# Onsager's bound, improved by the squares of the random-phase approximation: the π electrons of the vinoxy radical with its C2–O bond stretched to 2.70 Å

The vinoxy radical (C₂H₃O, SMILES [CH2]C=O, with its heavy atoms numbered from the left), with its C2–O bond stretched from 1.23 to 2.70 Å. Bond lengths in Å: C1–C2 1.41. We keep 3 electrons in 3 localized ROHF/6-31G orbitals of the doublet, and freeze the other 20. Filled in the mean field: 1 = π(C1–C2). Half filled: 2 = p(O). Empty: 3 = π*(C1–C2). The exchange integrals (pq|pq) listed below are rounded up, to keep the repulsion positive.

H = Σ h_pq E_pq + ½ Σ (pq|rs) (E_pq E_rs − δ_qr E_ps), where E_pq = a†_p↑ a_q↑ + a†_p↓ a_q↓. It is defined by these rounded integrals, in units of 5 millihartree, with h_pq = h_qp and (pq|rs) = (qp|rs) = (rs|pq). Any others are zero.
h11 = −206, h22 = −181, h33 = −156, h12 = −1, h13 = 7, h23 = 1
(11|11) = 89, (11|22) = 33, (11|33) = 91, (22|22) = 163, (22|33) = 33, (33|33) = 98
(12|12) = 1, (13|13) = 30, (23|23) = 1
(11|12) = −1, (11|13) = −2, (11|23) = −1, (22|12) = 2, (22|13) = −5, (22|23) = 2, (33|12) = −1, (33|13) = 1, (33|23) = −1
(13|23) = −1

Proved bounds are rounded outwards, the gaps between them come from the printed numbers, and a number after “at most” is rounded up. Means, estimates and other approximate numbers below are rounded one at a time, so a list of them can miss its exact total in the last digit, and one that shows as zero may just be small. The bounds and gains that are used to compare choices come from unrounded coefficients, so a proof with rounded ones can differ from them. Choices that are combined are tuned again together, so their gains do not simply add.

The aim is to bound the lowest energy E of 3 electrons from below, by writing H as nonnegative operators plus a one-electron operator. Write E12 for E_pq with p = 1 and q = 2, n1 = E11, T12 = E12 + E21 and |A|² = A†A.

## The repulsion as a sum of squares

Measure the densities from their mean-field values: δn1 = n1 − 2, δn2 = n2 − 1 and δn3 = n3. Let X_pq be δn_p for p = q and T_pq for p < q, and W = ½ Σ (pq|rs) X_pq X_rs, summed over p ≤ q and r ≤ s. Then H − W = Σ h_pq E_pq + J − S. Here J is the mean field's Hartree potential less its Hartree energy, and S = ½ Σ (pr|rq) E_pq is the self-interaction:
J = −325.5 + 211 n1 + 229 n2 + 215 n3 − 9 T13
S = 60 n1 + 82.5 n2 + 64.5 n3 − 0.5 T13 + 0.5 T23

Completing the square in each X in turn (a Cholesky factorization) writes W as a sum of squares of Hermitian operators, whose weights are all positive: δn1 45, δn2 75, δn3 2.5, T12 0.48, T13 14, T23 0.46. Dropping W, as Onsager did, leaves
H ≥ −325.5 − 55 n1 − 34.5 n2 − 5.5 n3 − T12 − 1.5 T13 + 0.5 T23
A one-electron operator is least when the lowest eigenvectors of its matrix are filled with two electrons each. Its eigenvalues, rounded down, are −55.1, −34.47 and −5.45, so E ≥ −325.5 − 2·55.1 − 34.47 = −470.17. Here and below, weights and slacks are shown rounded, but the weights' signs and the bounds on the eigenvalues were checked in exact arithmetic.

## A trial state

H is small enough to diagonalize numerically, so we use the ground state and its energy to choose a short trial state, allowing up to seven configurations and 26 determinants in all. For an upper bound, mix these configurations, where |2↑0⟩ means a†_1↑ a†_1↓ a†_2↑ acting on the vacuum, and so on:
φ1 = |2↑0⟩
φ2 = |0↑2⟩
The determinant |2↑0⟩ has the energy −2·206 − 181 + 89 + 2·33 − 1 = −439. By the Slater–Condon rules, the lower triangle of ⟨φi|H + 439|φj⟩ is
φ1: 0
φ2: 30, 109
Take ψ = 20 φ1 − 5 φ2. Then ⟨ψ|H + 439|ψ⟩ = −3275 and ⟨ψ|ψ⟩ = 425, so E ≤ −439 − 3275/425 ≤ −446.70.

## Where the slack is

Dropping W treats every X as if it could stay at zero. But in |2↑0⟩ a transition density T_ia, from an orbital i to an emptier orbital a, has ⟨T_ia²⟩ = n_i − n_a, so the loss should be near ½ Σ (n_i − n_a)(ia|ia) = 0.5·1 + 30 + 0.5·1 = 31. The bounds are in fact about 23.47 apart, of which ⟨W⟩ in ψ is 17.47, and 5.99 is the one-electron operator's mean in ψ above its minimum. Rounding accounts for the remaining 0.01.

## Squares that nearly vanish on the ground state

The de-excitation E_ia gives zero on the mean-field state, so a square built around it wastes little. With a little T_ia added, w E_ia + c T_ia = (w + c) E_ia + c E_ai has the form of an annihilation operator of the random-phase approximation. For any C = Σ c_pq X_pq and w > 0,
|w E_ia + C|²/w = w E_ai E_ia + ½ (T_ia C + C T_ia) + C²/w + ½ [E_ai − E_ia, C].
The two middle terms come out of W. The commutator is a one-electron operator, by [E_pq, E_rs] = δ_qr E_ps − δ_ps E_rq. The first term has to be paid for by the gap between the two orbitals' levels, which are the coefficients of n_i and n_a in the bound on H above. The operator E_ai E_ia is at most 2, and vanishes if a is empty or i is full, so for any split w = u + v with u, v ≥ 0,
2u (2 − n_i) + 2v n_a − w E_ai E_ia ≥ 0.
Subtracting this from H raises level i by 2u and lowers level a by 2v. For an estimate take C = c T_ia alone. It uses up the term ½ K T_ia² of W, where K = (ia|ia), when c + c²/w = K/2, and its commutator c (n_a − n_i) then gains c for each electron that i has more than a. The levels meet when 2w + 2c reaches their gap Δ, which gives c = KΔ/(2K + 2Δ).

| excitation i → a | K | Δ | c | w | estimated gain |
| --- | --- | --- | --- | --- | --- |
| 1 → 2 | 1 | 20.5 | 0.5 | 9.8 | 0.5 |
| 1 → 3 | 30 | 49.5 | 9.34 | 15.4 | 18.7 |
| 2 → 3 | 1 | 29 | 0.5 | 14.0 | 0.5 |

Excitations that share an orbital have to share its distance from the Fermi level, so begin with the best set that share none, leaving out any that gains under a tenth as much as the largest. That is 1 → 3 alone, for an estimated gain of 18.7. Once T_ia² is used up, W can stay positive only if its other terms with T_ia go too. So each further X_pq enters C with about (ia|pq)/(1 + 2c/w), less whatever any other squares already take of that coupling. Since all the levels have to fit around one Fermi level, we take w and its split into u and v from a numerical optimization of every coefficient, and then tune them to suit this rule for C.

For 1 → 3 take u = 4.4 and v = 9.1:
17.6 − 8.8 n1 + 18.2 n3 − 13.5 E31E13 ≥ 0
|13.5 E13 + C13|²/13.5 ≥ 0, with C13 = 8.99 T13 − 0.9 δn1 − 2.1 δn2 + 0.4 δn3 − 0.4 T23
½ [E31 − E13, C13] = −8.99 n1 + 8.99 n3 + 0.2 T12 − 0.65 T13

Subtract all these nonnegative operators from H. An exact Cholesky factorization confirms that what remains of W is still a sum of squares. Its terms in the T_ia² are roughly
0.50 T12² + 0.023 T13² + 0.49 T23²
Dropping it leaves
H ≥ −343.1 − 37.21 n1 − 34.5 n2 − 32.69 n3 − 1.2 T12 − 0.85 T13 + 0.5 T23
Its eigenvalues, rounded down, are −37.75, −34.38 and −32.29, so E ≥ −343.1 − 2·37.75 − 34.38 = −452.98.

The lower bound is at most 6.28 below the upper bound. Evaluating each nonnegative part in ψ shows where that slack lies.

| part | slack |
| --- | --- |
| the bound on E31E13 | 1.59 |
| the square for 1 → 3 | 1.62 |
| what remains of W | 1.57 |
| the one-electron part | 1.49 |
| rounding of the total and of the rows above | 0.01 |

## What to add next

- A square for another excitation takes its exchange integral out of W, but competes for the same gaps.
- The bound on E_ai E_ia is loose when both electrons have moved from i to a. Squares of pair operators can put that slack to use. A plain square leaves a loss of K − 2c = K²/(K + Δ), which is roughly twice the pair's true correlation energy, so they should win back about half of that.
- Any sum q of the δn is an integer, so q(q + 1) ≥ 0 and q(q − 1) ≥ 0. Subtracting a multiple of the first spends some of W to lower those orbitals' levels, and of the second to raise them, which can leave more room for u and v.
- A leftover term in T_ia lets the one-electron part mix i and a without paying any repulsion. Centring the squares on another density adds that density's potential, which can cancel the term.

With every coefficient optimized numerically, the inequalities used so far would give about −452.87. The table has a selection of candidates. The last column is how much each candidate would add to that, optimized in the same way (computed, not proved).

| candidate | evidence | gain |
| --- | --- | --- |
| a square for 1 → 2 | what remains of W's T12² term is 0.5 in ψ, and level 2 is now 2.7 above level 1 | 0.89 |
| a square for 2 → 3 | what remains of W's T23² term is 0.5 in ψ, and level 3 is now 1.8 above level 2 | 0.47 |
| pair squares for 1 → 3 | ½ K²/(K + Δ) ≈ 5.66 | 2.98 |
| a downward shift of levels 1 and 3 | now at −37.2 and −32.7 | 0.00 |
| an upward shift of levels 1 and 3 | now at −37.2 and −32.7 | 0.00 |
| a downward shift of level 2 | now at −34.5 | 0.00 |
| an upward shift of level 2 | now at −34.5 | 0.00 |
| new centres | T12 has the coefficient −1.2, and level 2 is now 2.7 above level 1 | 0.87 |

Go through the best candidates in order of gain, keeping each that still adds enough to those already kept, up to three now and two more in a second and last round. What counts as enough is set afresh in each round, from its best gain and the distance to the upper bound. Take pair squares for 1 → 3, a square for 1 → 2 and new centres, for a bound of about −448.33.

After that the others would add: a square for 2 → 3, 0.26; a downward shift of levels 1 and 3, 0.00; an upward shift of levels 1 and 3, 0.00; a downward shift of level 2, 0.00; an upward shift of level 2, 0.00.

Take a square for 2 → 3 as well, for a bound of about −448.07.

## The improved proof

Start again from Onsager's form of H, with new weights and with operators D in place of the C. The weights are found as before, and the D follow the same rule as the C. With that rule and the rounding, the proof can fall short of the optimized bound.

With the pair operator P_p = a_p↓ a_p↑, the bound on E_ai E_ia still holds after subtracting 2u |P_i†|² + 2v |P_a|². Put in their place 2u |P_i† + t P_a†|² + 2v |P_a + t P_i|², which nearly vanish if −t is near the amplitude for moving the pair from i to a. Since 2 (P_a†P_i + P_i†P_a) = T_ia² − 2 E_ai E_ia + n_a − n_i, 2|P_i|² ≤ n_i and 2|P_a†|² ≤ 2 − n_a, that gives
2u (2 − n_i) + 2v n_a + ½ s (T_ia² + n_a − n_i) + u t² (2 − n_a) + v t² n_i − w E_ai E_ia ≥ 0,
where s = 2 (u + v) t and w = u + v + s. We round u t² and v t² up.

For 1 → 3 take u = 3.6, v = 8.6 and s = 7.4, so that t ≈ 0.30:
15.08 − 10.1 n1 + 20.56 n3 + 3.7 T13² − 19.6 E31E13 ≥ 0
|19.6 E13 + D13|²/19.6 ≥ 0, with D13 = 8.01 T13 − 1.1 δn1 − 2.7 δn2 + 0.5 δn3 − 0.54 T23
½ [E31 − E13, D13] = −8.01 n1 + 8.01 n3 + 0.27 T12 − 0.8 T13

For 1 → 2 take u = 0.8 and v = 0:
3.2 − 1.6 n1 − 0.8 E21E12 ≥ 0
|0.8 E12 + D12|²/0.8 ≥ 0, with D12 = 0.34 T12 − 0.5 δn1 + 1.1 δn2 − 0.5 δn3
½ [E21 − E12, D12] = −0.34 n1 + 0.34 n2 − 0.8 T12

For 2 → 3 take u = 0 and v = 0.2:
0.4 n3 − 0.2 E32E23 ≥ 0
|0.2 E23 + D23|²/0.2 ≥ 0, with D23 = 0.22 T23 − 0.3 δn1 + 0.6 δn2 − 0.3 δn3
½ [E32 − E23, D23] = −0.22 n2 + 0.22 n3 + 0.45 T23

To recentre, replace each X by X − x in the D and in what remains of W, and each E_ia in its square by E_ia − x_ia/2. These squares stay nonnegative, and the commutators don't change. The x are tuned numerically along with the weights, and x_ia tends to have the opposite sign to the leftover coefficient of T_ia:
−0.14 for δn1, 0.14 for δn3, 0.22 for T12
The old squares minus the new ones is linear in the X, and joins the one-electron part. It is Σ (pq|rs) x_pq (X_rs − ½ x_rs) + ½ Σ (w − 2s) x_ia (T_ia − ½ x_ia). That comes to
−0.64288 + 0.06 n1 + 0.44 n2 + 0.76 n3 + 0.308 T12 + 0.42 T13

Subtract all these nonnegative operators from H. An exact Cholesky factorization confirms that what remains of W is still a sum of squares. Its terms in the T_ia² are roughly
0.016 T12² + 0.017 T13² + 0.023 T23²
Dropping it leaves
H ≥ −344.42288 − 34.89 n1 − 34.18 n2 − 33.93 n3 − 0.162 T12 − 0.28 T13 + 0.05 T23
Its eigenvalues, rounded down, are −35, −34.18 and −33.83, so E ≥ −344.42288 − 2·35 − 34.18 = −448.60288.

The lower bound is at most 1.91 below the upper bound. Evaluating each nonnegative part in ψ shows where that slack lies.

| part | slack |
| --- | --- |
| the bound on E31E13 | 0.10 |
| the square for 1 → 3 | 0.16 |
| the bound on E21E12 | 0.14 |
| the square for 1 → 2 | 0.26 |
| the bound on E32E23 | 0.04 |
| the square for 2 → 3 | 0.28 |
| what remains of W | 0.58 |
| the one-electron part | 0.33 |
| rounding of the total and of the rows above | 0.02 |

## Result

So, rounding outwards, −448.61 ≤ E ≤ −446.70 is proved for this Hamiltonian. The window is 1.91 wide (about 9.5 millihartree), against the 7.7 by which the upper bound lies below the mean-field determinant. Diagonalizing in floating point gives E ≈ −446.75, which isn't part of the proof.

# The same method for 4 electrons in 4 orbitals of dimethylzinc with its Zn–C3 bond stretched to 4.10 Å

Dimethylzinc (C₂H₆Zn, SMILES C[Zn]C, with its heavy atoms numbered from the left), with its Zn–C3 bond stretched from 2.04 to 4.10 Å. Bond lengths in Å: C1–Zn 2.04; C3–H9 1.09. We keep 4 electrons in 4 localized RHF/def2-SVP orbitals, and freeze the other 44. Filled in the mean field: 1 = σ(C3–H9), 2 = σ(Zn–C3). Empty: 3 = σ*(C1–Zn–C3), 4 = σ*(C3–H9).

H = Σ h_pq E_pq + ½ Σ (pq|rs) (E_pq E_rs − δ_qr E_ps), where E_pq = a†_p↑ a_q↑ + a†_p↓ a_q↓. It is defined by these rounded integrals, in units of 5 millihartree, with h_pq = h_qp and (pq|rs) = (qp|rs) = (rs|pq). Any others are zero.
h11 = −386, h22 = −243, h33 = −146, h44 = −213, h12 = −20, h13 = 3, h14 = −22, h23 = −65, h24 = −9, h34 = −3
(11|11) = 138, (11|22) = 64, (11|33) = 42, (11|44) = 126, (22|22) = 69, (22|33) = 49, (22|44) = 64, (33|33) = 57, (33|44) = 42, (44|44) = 125
(12|12) = 4, (13|13) = 2, (14|14) = 30, (23|23) = 19, (24|24) = 3, (34|34) = 2
(11|12) = 4, (11|13) = −4, (11|23) = 25, (11|24) = 6, (11|34) = 1, (22|12) = 4, (22|13) = 2, (22|14) = 12, (22|23) = 17, (22|24) = 1, (33|12) = 1, (33|13) = 1, (33|14) = 7, (44|12) = 3, (44|13) = −4, (44|14) = −1, (44|23) = 26, (44|24) = 4
(12|13) = 2, (12|14) = 3, (12|23) = 3, (12|24) = 2, (12|34) = 2, (13|14) = 1, (13|24) = 1, (13|34) = 1, (14|23) = 8, (14|24) = −1, (14|34) = −2, (23|24) = 1, (24|34) = 2

The aim is to bound the lowest energy E of 4 electrons from below, by writing H as nonnegative operators plus a one-electron operator.

## The repulsion as a sum of squares

Measure the densities from their mean-field values: δn1 = n1 − 2, δn2 = n2 − 2, δn3 = n3 and δn4 = n4. Then H − W = Σ h_pq E_pq + J − S.
J = −670 + 404 n1 + 266 n2 + 182 n3 + 380 n4 + 16 T12 − 4 T13 + 24 T14 + 84 T23 + 14 T24 + 2 T34
S = 87 n1 + 47.5 n2 + 40 n3 + 80 n4 + 3.5 T12 − T13 + T14 + 10.5 T23 + 4 T24 + T34

Completing the square in each X in turn (a Cholesky factorization) writes W as a sum of squares of Hermitian operators, whose weights are all positive: δn1 69, δn2 20, δn3 11, δn4 4.6, T12 1.8, T13 0.26, T14 10, T23 2.7, T24 0.68, T34 0.019. Dropping W, as Onsager did, leaves
H ≥ −670 − 69 n1 − 24.5 n2 − 4 n3 + 87 n4 − 7.5 T12 + T14 + 8.5 T23 + T24 − 2 T34
Its eigenvalues, rounded down, are −70.27, −26.43, −0.87 and 87.05, so E ≥ −670 − 2·70.27 − 2·26.43 = −863.4.

## A trial state

H is small enough to diagonalize numerically, so we use the ground state and its energy to choose a short trial state, allowing up to seven configurations and 26 determinants in all. For an upper bound, mix these configurations, where |2↑↓0⟩ means a†_1↑ a†_1↓ a†_2↑ a†_3↓ acting on the vacuum, and so on:
φ1 = |2200⟩
φ2 = |2020⟩
φ3 = |0202⟩
φ4 = |↑↑↓↓⟩ − 2|↑↓↑↓⟩ + |↑↓↓↑⟩ + |↓↑↑↓⟩ − 2|↓↑↓↑⟩ + |↓↓↑↑⟩
φ5 = |2↑↓0⟩ − |2↓↑0⟩
φ6 = |0022⟩
φ7 = |↑↓20⟩ − |↓↑20⟩
The determinant |2200⟩ has the energy −2·386 − 2·243 + 138 + 69 + 4·64 − 2·4 = −803. By the Slater–Condon rules, the lower triangle of ⟨φi|H + 803|φj⟩ is
φ1: 0
φ2: 19, 98
φ3: 30, 0, 335
φ4: 48, 36, 36, 2694
φ5: 0, −34, 0, −30, 108
φ6: 0, 30, 19, 48, 0, 431
φ7: 0, −28, 0, 18, 8, −2, 336
Take ψ = 200 φ1 − 41 φ2 − 17 φ3 − 3 φ4 − 12 φ5 + 4 φ6 − 3 φ7. Then ⟨ψ|H + 803|ψ⟩ = −304533 and ⟨ψ|ψ⟩ = 42400, so E ≤ −803 − 304533/42400 ≤ −810.18.

## Where the slack is

Dropping W treats every X as if it could stay at zero. But in |2200⟩ a transition density T_ia, from an orbital i to an emptier orbital a, has ⟨T_ia²⟩ = n_i − n_a, so the loss should be near ½ Σ (n_i − n_a)(ia|ia) = 2 + 30 + 19 + 3 = 54. The bounds are in fact about 53.22 apart, of which ⟨W⟩ in ψ is 43.91, and 9.31 is the one-electron operator's mean in ψ above its minimum.

## Squares that nearly vanish on the ground state

| excitation i → a | K | Δ | c | w | estimated gain |
| --- | --- | --- | --- | --- | --- |
| 1 → 3 | 2 | 65 | 0.97 | 31.5 | 1.9 |
| 1 → 4 | 30 | 156 | 12.6 | 65.4 | 25.2 |
| 2 → 3 | 19 | 20.5 | 4.93 | 5.3 | 9.9 |
| 2 → 4 | 3 | 111.5 | 1.46 | 54.3 | 2.9 |

Excitations that share an orbital have to share its distance from the Fermi level, so begin with the best set that share none, leaving out any that gains under a tenth as much as the largest. That is 1 → 4 and 2 → 3, for an estimated gain of 35.1. Once T_ia² is used up, W can stay positive only if its other terms with T_ia go too. So each further X_pq enters C with about (ia|pq)/(1 + 2c/w), less whatever any other squares already take of that coupling.

For 1 → 4 take u = 8 and v = 43:
32 − 16 n1 + 86 n4 − 51 E41E14 ≥ 0
|51 E14 + C14|²/51 ≥ 0, with C14 = 12.1 T14 − 0.79 δn1 + 7.65 δn2 + 4.77 δn3 − 1.5 δn4 + 1.95 T12 + 0.68 T13 + 4.82 T23 − 0.71 T24 − 1.36 T34
½ [E41 − E14, C14] = −12.1 n1 + 12.1 n4 + 0.355 T12 + 0.68 T13 + 0.355 T14 + 0.975 T24 + 0.34 T34

For 2 → 3 take u = 1.5 and v = 0.8:
6 − 3 n2 + 1.6 n3 − 2.3 E32E23 ≥ 0
|2.3 E23 + C23|²/2.3 ≥ 0, with C23 = 3.55 T23 + 6.15 δn1 + 3.8 δn2 − 0.22 δn3 + 6.43 δn4 + 0.64 T12 − 0.03 T13 + 0.22 T14 + 0.28 T24 + 0.06 T34
½ [E32 − E23, C23] = −3.55 n2 + 3.55 n3 + 0.015 T12 + 0.32 T13 + 2.01 T23 − 0.03 T24 + 0.14 T34

Subtract all these nonnegative operators from H. An exact Cholesky factorization confirms that what remains of W is still a sum of squares. Its terms in the T_ia² are roughly
0.99 T13² + 0.0082 T14² + 0.015 T23² + 1.5 T24²
Dropping it leaves
H ≥ −708 − 40.9 n1 − 17.95 n2 − 9.15 n3 − 11.1 n4 − 7.87 T12 − T13 + 0.645 T14 + 6.49 T23 + 0.055 T24 − 2.48 T34
Its eigenvalues, rounded down, are −43.39, −19.72, −11.63 and −4.38, so E ≥ −708 − 2·43.39 − 2·19.72 = −834.22.

The lower bound is at most 24.04 below the upper bound.

| part | slack |
| --- | --- |
| the bound on E41E14 | 0.81 |
| the square for 1 → 4 | 1.83 |
| the bound on E32E23 | 0.19 |
| the square for 2 → 3 | 6.43 |
| what remains of W | 6.20 |
| the one-electron part | 8.59 |
| rounding of the total and of the rows above | −0.01 |

## What to add next

With every coefficient optimized numerically, the inequalities used so far would give about −833.18. The table has a selection of candidates. The last column is how much each candidate would add to that, optimized in the same way (computed, not proved).

| candidate | evidence | gain |
| --- | --- | --- |
| a square for 1 → 3 | what remains of W's T13² term is 1.9 in ψ, and level 3 is now 31.8 above level 1 | 4.01 |
| a square for 2 → 4 | what remains of W's T24² term is 2.8 in ψ, and level 4 is now 6.9 above level 2 | 0.76 |
| pair squares for 1 → 4 | ½ K²/(K + Δ) ≈ 2.42 | 2.24 |
| pair squares for 2 → 3 | ½ K²/(K + Δ) ≈ 4.57 | 2.72 |
| an upward shift of levels 1 and 4 | now at −40.9 and −11.1 | 0.00 |
| a downward shift of levels 2 and 3 | now at −18.0 and −9.2 | 0.00 |
| new centres | T23 has the coefficient 6.5, and level 3 is now 8.8 above level 2 | 9.69 |

Take new centres, pair squares for 2 → 3 and pair squares for 1 → 4, for a bound of about −819.60. We also tried a square for 1 → 3 on top of the first, but the gain was only 1.31.

After that the others would add: a square for 1 → 3, 1.34; a square for 2 → 4, 1.65; an upward shift of levels 1 and 4, 0.00; a downward shift of levels 2 and 3, 0.00.

Take a square for 2 → 4 and a square for 1 → 3 as well, for a bound of about −816.72.

## The improved proof

Start again from Onsager's form of H, with new weights and with operators D in place of the C.

For 1 → 4 take u = 11, v = 32.2 and s = 11, so that t ≈ 0.13:
44.36 − 26.97 n1 + 69.72 n4 + 5.5 T14² − 54.2 E41E14 ≥ 0
|54.2 E14 + D14|²/54.2 ≥ 0, with D14 = 8.17 T14 − 1.5 δn1 + 8.2 δn2 + 5.4 δn3 − 2.4 δn4 + 2.1 T12 + 0.74 T13 + 4.93 T23 − 0.75 T24 − 1.5 T34
½ [E41 − E14, D14] = −8.17 n1 + 8.17 n4 + 0.375 T12 + 0.75 T13 + 0.45 T14 + 1.05 T24 + 0.37 T34

For 2 → 3 take u = 2.6, v = 2.1 and s = 3.5, so that t ≈ 0.37:
11.14 − 6.65 n2 + 5.58 n3 + 1.75 T23² − 8.2 E32E23 ≥ 0
|8.2 E23 + D23|²/8.2 ≥ 0, with D23 = 4.64 T23 + 11.7 δn1 + 7.3 δn2 − 0.5 δn3 + 12.3 δn4 + 1.2 T12 − 0.06 T13 + 0.75 T14 + 0.38 T24 + 0.1 T34
½ [E32 − E23, D23] = −4.64 n2 + 4.64 n3 + 0.03 T12 + 0.6 T13 + 3.9 T23 − 0.05 T24 + 0.19 T34

For 2 → 4 take u = 0 and v = 4.7:
9.4 n4 − 4.7 E42E24 ≥ 0
|4.7 E24 + D24|²/4.7 ≥ 0, with D24 = 1.14 T24 + 3.6 δn1 + 0.2 δn2 + 0.1 δn3 + 2.2 δn4 + 1.2 T12 + 0.41 T13 − 0.07 T14 + 0.22 T23 + 1.2 T34
½ [E42 − E24, D24] = −1.14 n2 + 1.14 n4 + 0.035 T12 + 0.6 T14 − 0.6 T23 − T24 + 0.11 T34

For 1 → 3 take u = 3.2 and v = 0:
12.8 − 6.4 n1 − 3.2 E31E13 ≥ 0
|3.2 E13 + D13|²/3.2 ≥ 0, with D13 = 0.76 T13 − 3 δn1 + 1.3 δn2 + 0.6 δn3 − 2.8 δn4 + 1.2 T12 + 0.04 T14 − 0.02 T23 + 0.28 T24 + 0.6 T34
½ [E31 − E13, D13] = −0.76 n1 + 0.76 n3 + 0.01 T12 − 1.8 T13 − 0.3 T14 + 0.6 T23 + 0.02 T34

To recentre, replace each X by X − x in the D and in what remains of W, and each E_ia in its square by E_ia − x_ia/2. The x are tuned numerically along with the weights, and x_ia tends to have the opposite sign to the leftover coefficient of T_ia:
−0.04 for δn1, −0.24 for δn2, 0.24 for δn3, 0.04 for δn4, 0.18 for T12, −0.02 for T13, 0.02 for T14, −0.06 for T23, −0.16 for T24, 0.18 for T34
The old squares minus the new ones is linear in the X, and joins the one-electron part. It is Σ (pq|rs) x_pq (X_rs − ½ x_rs) + ½ Σ (w − 2s) x_ia (T_ia − ½ x_ia). That comes to
23.5283 − 7.24 n1 − 5.06 n2 + 2.22 n3 − 6.92 n4 − 0.16 T12 + 0.088 T13 − 0.478 T14 − 4.676 T23 − 0.556 T24 + 0.3 T34

Subtract all these nonnegative operators from H. An exact Cholesky factorization confirms that what remains of W is still a sum of squares. Its terms in the T_ia² are roughly
0.013 T13² + 0.028 T14² + 0.026 T23² + 0.031 T24²
Dropping it leaves
H ≥ −714.7717 − 33.94 n1 − 17.13 n2 − 12.76 n3 − 8.35 n4 − 8.11 T12 + 0.538 T13 − 0.228 T14 − 0.076 T23 + 0.444 T24 − 2.39 T34
Its eigenvalues, rounded down, are −37.23, −13.93, −13.78 and −7.26, so E ≥ −714.7717 − 2·37.23 − 2·13.93 = −817.0917.

The lower bound is at most 6.92 below the upper bound.

| part | slack |
| --- | --- |
| the bound on E41E14 | 0.24 |
| the square for 1 → 4 | 0.42 |
| the bound on E32E23 | 0.30 |
| the square for 2 → 3 | 1.91 |
| the bound on E42E24 | 0.16 |
| the square for 2 → 4 | 0.63 |
| the bound on E31E13 | 0.11 |
| the square for 1 → 3 | 0.51 |
| what remains of W | 1.69 |
| the one-electron part | 0.94 |
| rounding of the total and of the rows above | 0.01 |

## Result

So, rounding outwards, −817.10 ≤ E ≤ −810.18 is proved for this Hamiltonian. The window is 6.92 wide (about 35 millihartree), against the 7.18 by which the upper bound lies below the mean-field determinant. Diagonalizing in floating point gives E ≈ −810.34, which isn't part of the proof.